Replacing the long-range repulsion in a 12-dot piece of the square lattice by a short-range lower bound

The dots, with one orbital each, lie on a square grid:

 1   2   3   4   5
     6   7   8   9  10
                11  12

The 15 nearest-neighbour bonds are 1–2–3–4–5, 6–7–8–9–10, 11–12, 2–6, 3–7, 4–8, 5–9, 9–11 and 10–12. The Hamiltonian is H = −t Σ hᵢⱼ + U Σ nᵢ↑nᵢ↓ + Σ Vᵢⱼnᵢnⱼ, where hᵢⱼ = Σσ (c†ᵢσ cⱼσ + h.c.) hops along a bond. Here t = 1 and U = 6, so energies are in units of t. The last sum has each pair of dots once. At r spacings apart, Vᵢⱼ is 2/r rounded to 0.01.

E₀ is the lowest energy of this finite extended Hubbard model with three electrons. How much of the repulsion can a short-range model keep, while staying below it as an operator?

Bounds are rounded outwards (lower ones down, upper ones up), and the uniform repulsion W is rounded down. Errors come from the printed numbers.

Up to one-body terms the repulsion is ½Σᵢⱼ Vᵢⱼnᵢnⱼ, with Vᵢᵢ = U. Some of its rows are:
dot 1: 6.00, 2.00, 1.00, 0.67, 0.50, 1.41, 0.89, 0.63, 0.49, 0.39, 0.45, 0.37
dot 2: 2.00, 6.00, 2.00, 1.00, 0.67, 2.00, 1.41, 0.89, 0.63, 0.49, 0.55, 0.45
dot 3: 1.00, 2.00, 6.00, 2.00, 1.00, 1.41, 2.00, 1.41, 0.89, 0.63, 0.71, 0.55
dot 4: 0.67, 1.00, 2.00, 6.00, 2.00, 0.89, 1.41, 2.00, 1.41, 0.89, 0.89, 0.71
dot 5: 0.50, 0.67, 1.00, 2.00, 6.00, 0.63, 0.89, 1.41, 2.00, 1.41, 1.00, 0.89
dot 6: 1.41, 2.00, 1.41, 0.89, 0.63, 6.00, 2.00, 1.00, 0.67, 0.50, 0.63, 0.49

Put xᵢ = nᵢ − ρᵢ, with ρ = (0.16, 0.38, 0.26, 0.26, 0.16, 0.23, 0.23, 0.23, 0.3, 0.26, 0.22, 0.31) rounded from the density of H's numerical ground state, so that Σxᵢ = 0; all eigenvalues below are on such neutral vectors. If V − W is positive semidefinite on them, dropping ½x·(V − W)x can only lower the energy. This is Onsager's argument, and it leaves the repulsion W and a one-body potential. The simpler model's ground state, tried in the full H, also gives an upper bound. A uniform on-site W can be as large as V's least eigenvalue, 3.111, whose charge pattern is (0.05, −0.28, 0.40, −0.40, 0.24, 0.22, −0.41, 0.42, −0.36, 0.11, 0.08, −0.07). With W = 3.11, the dropped term's mean in H's numerical ground state is spread over V's eigenvectors as follows.

eigenvalue v | ⟨x²⟩ along it | ½(v − 3.11)⟨x²⟩
3.111 | 0.2522 | 0.0001
3.335 | 0.2741 | 0.031
3.600 | 0.2644 | 0.065
3.700 | 0.2292 | 0.068
4.148 | 0.2591 | 0.134
4.227 | 0.2134 | 0.119
4.693 | 0.2130 | 0.169
4.866 | 0.2213 | 0.194
5.556 | 0.1771 | 0.217
6.869 | 0.1179 | 0.222
9.474 | 0.0596 | 0.190

A small semidefinite program then chooses, for each of three ranges, a W that is positive semidefinite on neutral vectors and makes that mean nearly least, and V − W ⪰ 0 is checked exactly after rounding. The longest-ranged W is not shown. The table has each entry where some W isn't 0.

dot or pair | V | W on-site | W up to one bond
1 | 6.00 | 4.56 | 4.71
2 | 6.00 | 2.92 | 4.44
3 | 6.00 | 3.37 | 4.40
4 | 6.00 | 2.59 | 4.20
5 | 6.00 | 3.98 | 4.22
6 | 6.00 | 3.96 | 4.13
7 | 6.00 | 2.49 | 4.23
8 | 6.00 | 3.49 | 3.78
9 | 6.00 | 2.66 | 3.68
10 | 6.00 | 3.68 | 4.18
11 | 6.00 | 3.64 | 4.30
12 | 6.00 | 3.36 | 5.11
1–2 | 2.00 | 0 | 0.75
2–3 | 2.00 | 0 | 0.63
2–6 | 2.00 | 0 | 0.40
3–4 | 2.00 | 0 | 0.61
3–7 | 2.00 | 0 | 0.41
4–5 | 2.00 | 0 | 0.55
4–8 | 2.00 | 0 | 0.30
5–9 | 2.00 | 0 | 0.29
6–7 | 2.00 | 0 | 0.63
7–8 | 2.00 | 0 | 0.54
8–9 | 2.00 | 0 | 0.32
9–10 | 2.00 | 0 | 0.12
9–11 | 2.00 | 0 | 0.25
10–12 | 2.00 | 0 | 0.77
11–12 | 2.00 | 0 | 0.85

Each interacting model's energy is certified by Cholesky factorization in every spin sector, in about 0.06 s. The best determinant found gives −3.863, which is 0.230 above the last row's upper bound. Errors are measured from that bound, as shares of this correlation energy.

W | largest eigenvalue of V − W | dropped term's mean in H's state | Σ⟨nᵢ↑nᵢ↓⟩ in the simpler model | E₀ ≥ | E₀ ≤ | lower bound's error
none (Hartree) | 9.47 | 4.955 | 0.16 | −9.423 | −3.465 | 2317%
uniform on-site | 6.36 | 1.409 | 0.06 | −5.598 | −3.966 | 654%
on-site | 6.08 | 1.165 | 0.07 | −5.364 | −3.955 | 553%
up to one bond | 4.15 | 0.422 | 0.05 | −4.546 | −4.056 | 197%
up to two bonds | 1.27 | 0.140 | 0.04 | −4.236 | −4.090 | 62%
all of V | 0.00 | 0.000 | 0.04 | −4.094 | −4.093 | –

Cutting V off in the fluctuations x, while keeping the one-body potential, isn't safe. Taking U alone or U and the bonds' Vᵢⱼ as W leaves least eigenvalues of −2.89 and −2.41 in V − W, and gives energies of about −2.261 and −3.596, both above E₀.